Ground state of 5 particles with the Coulomb repulsion 1/r in a hard-walled disc

5 identical classical particles are confined to the disc ρ ≤ 1 in 2 dimensions. Each of the 10 pairs adds v = 1/r, with r the straight-line distance. Enclose the lowest energy E₀ over all configurations.

Bounds are rounded outwards (lower ones down, upper ones up). Gaps come from the printed bounds.

The tangent in r² at r = 1.58 gives v ≥ 0.94936 − 0.12677r² (rounded outwards). All points lie in a ball of squared radius 1, so Σ_pairs r² ≤ 25, and E₀ ≥ 6.324. A regular 5-gon at ρ = 1 has the distances 1.176, 1.902. Unrounded, they give v = 0.850651, 0.525731, so E₀ ≤ 6.88191.

The best of 600 numerical descents (5 mirror lines), with its particles grouped by ρ, and with distances and energies from the unrounded positions:
particles | ρ | azimuths φ (°) | nearest r | Σv within
5 | 1 | 0 72 144 216 288 | 1.176 | 6.88191
The total, verified and rounded up, gives E₀ ≤ 6.88191.

Let K(x, x′) = Σ_m K_m(ρ, ρ′) cos m(φ − φ′). If each K_m is a positive semidefinite form in a few functions of ρ, then Σ_ij K, with i = j included, is a sum of squares. Subtracting it and sharing the one-body terms among the pairs gives E₀ ≥ 10 min [v − 2K(x, x′) + W(x) + W(x′)] with W = −K(x, x)/4. With functions adapted to the trial configuration above, a semidefinite program picks K at sampled positions, and the minimum is then bounded rigorously on small cells that cover all positions. Its dual, the relaxed optimum, is a pair distribution that no configuration need have. The table gives its (uncertified) particle count and mean ρ. Gaps are relative to 5a|v′(a)| = 4.24, with a = 1.18 the median nearest distance.
functions for m = 0, 1, … | relaxed optimum | lower bound | gap | seconds
2 1 | 5 at 1 | 6.320 | 13% | 5.0
3 1 1 1 | 5 at 1 | 6.88179 | 0.0028% | 5.7

A harmonic costs nothing on a thin ring where its own sum vanishes. On the trial's largest row, the unrounded angles give Σ_ij cos m(φ − φ′) = 0 for m = 1 to 3. Most of the best kernel's gap of 0.00012 is lost in passing from sampled positions to whole cells.

In all, 6.88179 ≤ E₀ ≤ 6.88191, a gap of 0.0028% against the tangent's 13%.